Three spinless fermions in a double well, in one dimension

Three spinless fermions (ħ = m = 1) move in the continuum on the whole line, in the potential v(x) = −5/cosh²(x + 1.25) − 6/cosh²(x − 1.25). They have the Rydberg-dressed repulsion w(r) = 0.5/[1 + (r/2)⁶]. E is the lowest level, and E′ the second level.

Bounds, including those on v and orbital energies, are rounded outwards (lower ones down, upper ones up). Gaps come from the printed numbers.

Cutting the line at ±18 with Neumann conditions can only lower E, and v ≥ −0.001 outside. With one, two or three particles out there, their repulsion dropped and the rest bounded as below, the energy is at least −8.451 − 0.001 = −8.452, −4.719 − 2 × 0.001 = −4.721 or −3 × 0.001 = −0.003. So a lower bound for |x| < 18 holds on the whole line, up to −8.452.

Inside the cuts, orbitals 1 to 5 have energies of at least −4.719, −3.916, −2.499, −1.530, −0.533. Dropping w gives E ≥ −4.719 − 3.916 − 2.499 = −11.134.

A preliminary trial state gives E ≤ −10.29. Bazley's inequality w ≥ P[P(w + c)⁻¹P]⁻¹P − c holds for any projection P and shift c > 0. If P keeps the orbital products with energy under the cutoff −10.29 + 3c, all others stay at or above −10.29, and a finite matrix gives the bound. Projected singly, the pairs in the orbitals (1,2,3), even or odd under exchange, would trade means for harmonic means:
pair | number | ⟨w⟩ | 1/⟨1/(w + 0.02)⟩ − 0.02
(1,2) odd | 1 | 0.205 − 0.012 ≈ 0.193 | 0.094
(1,3) odd | 1 | 0.397 − 0.015 ≈ 0.382 | 0.200
(2,3) odd | 1 | 0.305 − 0.023 ≈ 0.282 | 0.092
First order is about −11.134 + 0.193 + 0.382 + 0.282 ≈ −10.277. The cutoff −10.23 keeps one state and gives −10.649. The best trial state's main configurations in the first eight orbitals have these uncertified weights.
orbitals | energy | in that matrix's lowest state | in the best trial state
(1,2,3) | −4.719 − 3.916 − 2.499 = −11.134 | 1.0000 | 0.9910
(1,3,4) | −4.719 − 2.499 − 1.530 = −8.748 | left out | 0.0041
(1,2,5) | −4.719 − 3.916 − 0.533 = −9.168 | left out | 0.0039
(2,3,4) | −3.916 − 2.499 − 1.530 = −7.945 | left out | 0.0004
(1,2,4) | −4.719 − 3.916 − 1.530 = −10.165 | left out | 0.0003
all others | – | under 0.0005 | 0.0003

Rayleigh–Ritz with walls at ±18 gives upper bounds, and gaps are relative to w's effect, 0.840.
c | cutoff | Neumann states | lower | upper | gap | time
0.02 | −10.23 | 1 | −10.65 | −10.27 | 45% | 50 ms
0.5 | −8.79 | 3 | −10.314 | −10.281 | 3.9% | 60 ms
1 | −7.29 | 23 | −10.2983 | −10.2932 | 0.61% | 90 ms
1.5 | −5.79 | 74 | −10.2950 | −10.2936 | 0.17% | 0.14 s
2 | −4.29 | 183 | −10.29454 | −10.29366 | 0.10% | 0.18 s
3 | −1.29 | 929 | −10.29408 | −10.29375 | 0.039% | 0.85 s
So −10.29408 ≤ E ≤ −10.29375. The trial state has ⟨Σw⟩ ≈ 0.818 and largest natural occupations 1.000, 1.000, 1.000, under 0.001, with 1.29 and 1.71 particles nearest to x = −1.25 and 1.25.

The same method encloses the other states.
state | bound without w (inside the cuts) | main orbitals and weight | lower | upper | minus E
second level | −10.165 | (1,2,4), 99% | −9.39909 | −9.39879 | [0.89466, 0.89529]
third level | −9.168 | (1,2,5), 85% | −8.53769 | −8.53693 | [1.75606, 1.75715]

Other repulsions give:
w | E | E′ − E
0.05/[1 + (r/2)⁶] | [−11.04660, −11.04659] | [0.96119, 0.96122]
0.125/[1 + (r/2)⁶] | [−10.91891, −10.91883] | [0.95057, 0.95072]
0.25/[1 + (r/2)⁶] | [−10.70818, −10.70792] | [0.93235, 0.93287]
0.75/[1 + (r/2)⁶] | [−9.8913, −9.8894] | [0.8534, 0.8571]